Free energy of the Ising antiferromagnet on the trellis lattice with two types of bond

The infinite trellis lattice has sites A and B in each cell (x,y). With a bare letter meaning cell 0, the bonds of type 1 are the translates of A–A(1,0), A–B, A–B(−1,0) and B–B(1,0); those of type 2 are the translates of A–B(0,−1). Each site has a spin + or −, and δᵢⱼ is 1 for equal spins and 0 otherwise. The Boltzmann weight has a factor (5/6)^δᵢⱼ for each bond of type 1 and (1/5)^δᵢⱼ for each bond of type 2. Up to a shift of the energy's zero, that is H = −ΣJσᵢσⱼ with βJ₁ = −0.091 and βJ₂ = −0.805. Z sums these weights on a box of N sites with free boundaries. Bound p = lim (ln Z)/N, which is −βf per site.

Bounds are rounded outwards (lower ones down, upper ones up). Gaps and percentages come from the printed numbers, unless stated otherwise.

The best product state found is uniform. By Gibbs–Bogoliubov, p is at least any state's entropy plus its mean log weight, here ln 2 + ln(5/6) + (1/4) ln(1/5), so p ≥ 0.1084.

Order the sites by y, then x, then letter, and write the weight as a product of one factor W per site, which depends on that site and on a few earlier ones, its shield. Summing over the last site turns its W into a number R(shield), and so on backwards, so each site multiplies Z by between min R and max R. Moving a positive factor from some sites in one W to their translates in another leaves p unchanged, and can make R more even. Each site is numbered 0, and its shield 1, 2, … is the first k of its list, but always includes those before the semicolon, with which it interacts.
A: B(−1,0), A(−1,0), B(0,−1); B(1,−1), B(2,−1), B(3,−1), B(−2,0), B(4,−1), B(−3,0), B(5,−1), B(−4,0), B(6,−1)
B: A, B(−1,0); B(1,−1), B(2,−1), B(−2,0), B(3,−1), B(−3,0), B(4,−1), B(5,−1), B(−4,0), B(6,−1), B(−5,0)
Shield states are listed up to reversing all spins.

With nothing moved, only the sites that interact with site 0 matter.
A: W = (5/6)^(δ₀₁ + δ₀₂) · (1/5)^δ₀₃, so R(+++) = 5/36 + 1 = 41/36, R(++−) = 25/36 + 1/5 = 161/180, R(+−+) = R(+−−) = 1/6 + 5/6 = 1.
B: W = (5/6)^(δ₀₁ + δ₀₂), so R(++) = 25/36 + 1 = 61/36, R(+−) = 2×5/6 = 5/3.
Hence 161/180 × 5/3 ≤ e^(2p) ≤ 41/36 × 61/36, and 0.199 ≤ p ≤ 0.329.

At k = 2, move factors from 1,2 of B to 0,1 of A.
A: W = (5/6)^(δ₀₁ + δ₀₂) · (1/5)^δ₀₃ · (38/37)^δ₀₁, so R(+++) = 0.143 + 1 = 1.143, R(++−) = 0.7132 + 0.2000 = 0.9132, R(+−+) = 0.1712 + 0.8333 ≈ 1.005, R(+−−) = 0.856 + 0.167 = 1.023.
B: W = (5/6)^(δ₀₁ + δ₀₂) · (37/38)^δ₁₂, so R(++) = 0.676 + 0.974 = 1.650, R(+−) = 2×0.8333 ≈ 1.667.
Hence, rounding outwards, 0.9132 × 1.649 ≤ e^(2p) ≤ 1.143 × 1.667, and 0.204 ≤ p ≤ 0.323.

At k = 3, move factors from 1,2 of A to 0,1 of B; 1,3 of A to 0,3 of B and 2,3 of A to 1,3 of B.
A: W = (5/6)^(δ₀₁ + δ₀₂) · (1/5)^δ₀₃ · (78/79)^δ₁₂ · (8/9)^δ₁₃ · (17/18)^δ₂₃, so R(+++) = 0.1151 + 0.8289 = 0.9440, R(++−) = 0.68565 + 0.19747 ≈ 0.8831, R(+−+) = 0.14815 + 0.74074 ≈ 0.8889, R(+−−) = 0.7870 + 0.1574 = 0.9444.
B: W = (5/6)^(δ₀₁ + δ₀₂) · (79/78)^δ₀₁ · (9/8)^δ₀₃ · (18/17)^δ₁₃, so R(+++) = 0.838 + 1.059 = 1.897, R(++−) = 0.703 + 1.125 = 1.828, R(+−+) = 1.0054 + 0.8824 ≈ 1.888, R(+−−) = 0.844 + 0.938 = 1.782.
Hence, rounding outwards, 0.8831 × 1.781 ≤ e^(2p) ≤ 0.9445 × 1.897, and 0.226 ≤ p ≤ 0.292.

At k = 4, move factors from 2,3 of A to 0,4 of A; 1,3 of A to 0,3 of B; 3,4 of A to 2,0 of B; 1,2 of B to 0,1 of A; 1,3 of B to 0,4 of A and 2,3 of B to 0,4 of B.
A: W = (5/6)^(δ₀₁ + δ₀₂) · (1/5)^δ₀₃ · (44/39)^(δ₀₄ − δ₂₃) · (55/61)^δ₁₃ · (14/13)^δ₃₄ · (43/42)^δ₀₁ · (95/96)^δ₀₄, so R(++++) = 0.99729, R(+++−) = 1.0059, R(++−+) = 0.99377, R(++−−) = 0.76567 + 0.24047 ≈ 1.0061, R(+−++) = 0.99414, R(+−+−) = 0.99272, R(+−−+) = 0.99201, R(+−−−) = 0.81439 + 0.17762 = 0.99201.
B: W = (5/6)^(δ₀₁ + δ₀₂) · (61/55)^δ₀₃ · (13/14)^δ₀₂ · (42/43)^δ₁₂ · (96/95)^δ₁₃ · (84/85)^(δ₀₄ − δ₂₃), so R(++++) = 1.7047, R(+++−) = 1.7013, R(++−+) = 1.7057, R(++−−) = 0.6298 + 1.0706 = 1.7004, R(+−++) = 1.7049, R(+−+−) = 0.93397 + 0.77276 ≈ 1.7067, R(+−−+) = 1.7018, R(+−−−) = 1.7015.
Hence, rounding outwards, 0.99201 × 1.7003 ≤ e^(2p) ≤ 1.0062 × 1.7068, and 0.2613 ≤ p ≤ 0.2705.

Next, arbitrary moved factors are optimized for each side separately, the lower one by a local search. The upper bound is then the Markov entropy decomposition, which replaces the entropy per site by that of a site given its shield. Gaps are relative to Δ = p − 0.1085, the gain over uniformly random states, which is 0.156 at the midpoint of the best bounds.
k | shield states | p ≥ | p ≤ | gap/Δ | time
2 | 6 | 0.234 | 0.291 | 37% | 0.06 s
3 | 8 | 0.234 | 0.291 | 37% | 0.06 s
4 | 16 | 0.2636 | 0.2657 | 1.3% | 0.07 s
5 | 32 | 0.2639 | 0.2653 | 0.90% | 0.08 s
6 | 64 | 0.26451 | 0.26470 | 0.12% | 0.08 s
8 | 256 | 0.264589 | 0.264614 | 0.016% | 0.1 s
10 | 1,024 | 0.2646000 | 0.2646030 | 0.0019% | 1 s
12 | 4,096 | 0.26460132 | 0.26460172 | 0.00026% | 21 s

Adding B(1,−1) for A and B(2,−1) for B at k = 4 divides the gap by 27, while adding B(1,−1) for B at k = 3 doesn't change it to the digits shown. The Bethe approximation, 0.26371, lies 0.57% of Δ below the best lower bound. At k = 8, the upper bound is 0.329 with nothing moved, no better with one-site factors, 0.264748 with pairs, no better with triples and 0.264614 with four-site factors, as with all factors. Leaving one site that doesn't interact with site 0 out of a k = 8 shield raises the unrounded upper bound by these shares of Δ: for A, B(1,−1) 16%, B(2,−1) 0.57%, B(3,−1) under 0.001%, B(−2,0) 0.028%, B(4,−1) under 0.001%; for B, B(1,−1) 16%, B(2,−1) 2.3%, B(−2,0) 0.43%, B(3,−1) 0.37%, B(−3,0) under 0.001%, B(4,−1) 0.050%.

The local distribution that attains the k = 12 upper bound has, uncertified, ⟨δᵢⱼ⟩ = 0.452 on type 1 and ⟨δᵢⱼ⟩ = 0.164 on type 2, against 0.500 and 0.500 in the product state. With the weight (1/5)^(δᵢⱼ) changed to w^(δᵢⱼ), w = 100/501 gives p ≤ 0.26443799 and w = 501/2500 gives p ≤ 0.26476573. As p is convex in ln w, with slope (1/2)⟨δᵢⱼ⟩ on type 2, chords to p ≥ 0.26460132 prove 0.1634 ≤ ⟨δᵢⱼ⟩ ≤ 0.1646, averaged over bonds of type 2.